The monomer–dimer gas on a three-dimensional net with coordination 4 and 8

The infinite net has sites A and B in each cell (r₁,r₂,r₃). The bonds are A–A(1,0,0), A–A(0,0,1), A–B, A–B(1,0,0), A–B(0,1,0), A–B(0,0,−1) and their translates, where a bare letter means cell 0. Dimers cover bonds, no two sharing a site, with activity z = 1/2. Bound the pressure p = lim (ln Z)/N per site.

Bounds are rounded outwards (lower ones down, upper ones up). Gaps and percentages come from the printed numbers.

By Heilmann–Lieb the matching polynomial's roots are real, with squares x ≤ 4(8 − 1) = 28. So p is the mean of g(x) = ½ ln(1 + (1/2)x), whose derivatives alternate in sign. By Godsil, ⟨xᵏ⟩ counts closed walks of length 2k on the tree of self-avoiding paths.

From A, the paths of 1, 2, … steps number 8, 40, 208, 1068, 5418, and the closed walks of 2, 4, … steps 8, 8² + 4×7 + 4×3 = 104, 8³ + 2×8×40 + 4×7² + 4×3² + 208 = 1592, then 26484 and 463428.
From B, the paths of 1, 2, … steps number 4, 28, 144, 740, 3786, and the closed walks of 2, 4, … steps 4, 4² + 4×7 = 44, 4³ + 2×4×28 + 4×7² + 144 = 628, then 10072 and 172464.
With two rings of 3 bonds per cell, the mean first departs from that on the tree of all non-reversing paths at k = 3: 1116 − 6×2/2 = 1110.

For k = 0, 1, …, the moments mₖ = ⟨xᵏ⟩ begin 1, 6, 74, 1110, 18278, 317946, 5734334, 106109898. The means of (28 − x)xᵏ begin 22, 94, 962, 12802, 193838, 3168154.

A Gauss, Radau or Lobatto rule replaces the spectrum by a few weighted nodes with the same moments up to order K, fixing none, one or both ends of x's range as nodes. The others are the roots of a polynomial that is orthogonal under the weight which vanishes at those ends. The rule integrates a Hermite interpolant of g, whose remainder has one sign, so rules with a node at 0 give lower bounds and the others upper bounds.
K = 1: Lobatto gives (11/14) g(0) + (3/14) g(28), so p ≥ 0.290.
   Gauss gives g(6), so p ≤ 0.694.
K = 2: Radau gives (19/37) g(0) + (18/37) g(37/3), so p ≥ 0.479.
   Radau gives (242/261) g(47/11) + (19/261) g(28) ≈ 0.530 + 0.099, so p ≤ 0.629.
K = 3: Lobatto gives 0.4577 g(0) + 0.5170 g(481/47) + (148/5845) g(28) ≈ 0 + 0.468 + 0.034, so p ≥ 0.502.
   Gauss, from the roots of 19x² − 333x + 592, gives 0.7045 g(2.008) + 0.2955 g(15.52) ≈ 0.245 + 0.321, so p ≤ 0.566.
K = 4: Radau, from the roots of 4x² − 93x + 407, gives (145/407) g(0) + 0.4502 g((93 − √2137)/8) + 0.19351 g((93 + √2137)/8) ≈ 0 + 0.3077 + 0.2199, so p ≥ 0.527.
   Radau, from the roots of 1541x² − 23902x + 34743, gives 0.65390 g(1.623) + 0.33675 g(13.89) + 0.0093527 g(28) ≈ 0.194 + 0.349 + 0.013, so p ≤ 0.556.
K = 5: Lobatto, from the roots of 11581x² − 246052x + 940873, gives 0.3307 g(0) + 0.4369 g(5.001) + 0.22909 g(16.245) + 0.003334 g(28) ≈ 0 + 0.2737 + 0.2532 + 0.0045, so p ≥ 0.531.
   Gauss, from the roots of 1073x³ − 30576x² + 207829x − 175380, gives 0.53747 g(0.9804) + 0.32498 g(9.008) + 0.13755 g(18.51) ≈ 0.1072 + 0.2771 + 0.1601, so p ≤ 0.545.
K = 6: Radau, from the roots of 73075x³ − 2489804x² + 23627618x − 53404357, gives 0.2766 g(0) + 0.3796 g(3.292) + 0.2421 g(11.54) + 0.1017 g(19.24) ≈ 0 + 0.1847 + 0.2315 + 0.1201, so p ≥ 0.5363.
   Radau, from the roots of 2177810x³ − 57815777x² + 356012384x − 260305011, gives 0.50747 g(0.84288) + 0.32594 g(8.0174) + 0.16538 g(17.687) + 0.001212 g(28) ≈ 0.08923 + 0.26257 + 0.18910 + 0.00164, so p ≤ 0.5426.

Gaps are relative to the last row's midpoint, p ≈ 0.539, and K = 9 is skipped.
K | p ≥ | p ≤ | gap/p
6 | 0.5363 | 0.5426 | 1.2%
7 | 0.5371 | 0.5402 | 0.58%
8 | 0.5382 | 0.5398 | 0.30%
10 | 0.53867 | 0.53904 | 0.069%
These rules and 10 exact moments took 2 s. The Mayer series begins 3/2 − 37/8 + 185/8 − 9139/64 ≈ −122.8, with growing terms. Over a range of z, K = 8 gives:
z | p ≥ | p ≤
1/8 | 0.235851 | 0.235862
1/4 | 0.36808 | 0.36825
1/2 | 0.5382 | 0.5398
1 | 0.7417 | 0.7492
2 | 0.970 | 0.995
5 | 1.298 | 1.369

The covered share of the sites is ρ = ⟨zx/(1 + zx)⟩. Its derivatives in x alternate too, and the rules without the top node are Padé approximants. These are the first few.
ρ ≤ 6z/(1 + 6z) = 0.7500
ρ ≥ 18z/(3 + 37z) ≥ 0.4186
ρ ≤ (114z + 592z²)/(19 + 333z + 592z²) ≤ 0.6147
ρ ≥ (24z + 262z²)/(4 + 93z + 407z²) ≥ 0.5090
ρ ≤ (6438z + 104054z² + 175380z³)/(1073 + 30576z + 207829z² + 175380z³) ≤ 0.5669
K = 10 gives 0.5445 ≤ ρ ≤ 0.5470. The Bethe approximation, which ignores rings, gives p ≈ 0.53968, and that lies 0.12% of p above the upper bound.